The saturation field of the spin-½ XXZ bond-alternating chain

Each cell n ∈ ℤ has spins aₙ and bₙ of length ½ (ħ = 1), and

H = H₀ − h Sᶻ_total, with H₀ = Σₙ [aˣₙbˣₙ + aʸₙbʸₙ + 2 aᶻₙbᶻₙ − 1.5 (bˣₙaˣₙ₊₁ + bʸₙaʸₙ₊₁) − 3 bᶻₙaᶻₙ₊₁].

Bracket h_sat, the least h at which the polarized state is a ground state.

Bounds and percentage ranges are rounded outwards (lower ends down, upper ends up). Excesses come from the printed numbers.

The polarized state has ⟨H₀⟩ = 2 × 1/4 − 3 × 1/4 = −0.25 per cell. A magnon (one spin lowered by a step) of momentum k costs an eigenvalue of h + T, where the Hermitian matrix T has

T_aa = 0.5, T_bb = 0.5, T_ab = 0.5 − 0.75 e^(−ik).

With u = cos k, det(h + T) = h² + h + 0.75u − 0.5625. This is (h + 0.25)(h + 0.75) at k = 0 and (h − 0.75)(h + 1.75) at k = π. Over all k, the largest root in h occurs at k = π. Below it a magnon lowers the energy, so h_sat ≥ h₁ = 0.75, where det(h + T) = 0.75(u + 1).

For each spin let ν = ½ − Sᶻ and β = S⁺. Then, summing the quadratic form over sites, H = const + β†(h + T)β + V, with

V = Σₙ [2 ν(aₙ)ν(bₙ) − 3 ν(bₙ)ν(aₙ₊₁)].

At h = 0.75, with |A|² = A†A, β†(h + T)β = Σₙ [(1/2) |a⁺ₙ + b⁺ₙ|² + (3/4) |b⁺ₙ − a⁺ₙ₊₁|²]. Magnons attract through ν(bₙ)ν(aₙ₊₁), so h₁ might not suffice.

N magnons that change H₀ by E prove h_sat ≥ −E/N. On Bloch sums of the magnon pairs a₁a₂, b₁a₂, b₁b₂ and b₁a₃ with momentum 0, H₀ changes by [[1, 0.5, 0, −0.75], [0.5, −2, 0.5, 0], [0, 0.5, 1, −0.75], [−0.75, 0, −0.75, 1]], with lowest level at most −2.1771, so h_sat ≥ 1.0885, above h₁. Each row below limits the span from the first magnon to the last, in sites ordered a₁, b₁, a₂, …, which cramps the larger N.

N | greatest span | states | momentum | mean span | h_sat ≥ | above h₁?
2 | 48 | 96 | 0 | 1.1 | 1.10489 | yes
3 | 24 | 552 | π | 8.3 | 0.98730 | yes
4 | 16 | 1120 | 0 | 9.5 | 1.10365 | yes
5 | 12 | 990 | π | 8.9 | 1.02407 | yes
6 | 12 | 1584 | 0 | 9.7 | 1.09578 | yes

The two magnons favour b₁a₂ (89%), a₁a₂ (3.9%) and b₁b₂ (3.9%), with the rest spread over other configurations.

From above, H is the sum of the translates of

K = aˣ₁bˣ₁ + aʸ₁bʸ₁ + 2 aᶻ₁bᶻ₁ − (3/2) (bˣ₁aˣ₂ + bʸ₁aʸ₂) − 3 bᶻ₁aᶻ₂ − h[(1/2) (aᶻ₁ + aᶻ₂) + bᶻ₁],

whose polarized state lies below all its states with 1, 2 and 3 magnons beyond h ≈ 2.2012, 0.817 and 0.000, so h_sat ≤ 2.202. Longer runs of sites, and added terms that cancel between translates, give these upper bounds:

best cluster tried of each length | equal shares | best terms added | excess over 1.10489 | time
a₁b₁a₂ | 2.202 | 1.178 | 6.6% | 0.03 s
a₁…b₂ | 1.172 | 1.172 | 6.1% | 0.04 s
a₁…a₃ | 1.705 | 1.126 | 1.9% | 0.06 s
a₁…b₃ | 1.145 | 1.122 | 1.5% | 0.09 s
a₁…a₄ | 1.535 | 1.1088 | 0.35% | 0.2 s
a₁…b₄ | 1.153 | 1.1088 | 0.35% | 0.3 s
a₁…a₅ | 1.449 | 1.10577 | 0.080% | 3 s

So 1.10489 ≤ h_sat ≤ 1.10577, which exceeds h₁ by 47.3 to 47.5%. The lower bound comes from the row with N = 2 and greatest span 48, and the upper from the row a₁…a₅, by separate certificates that are not printed.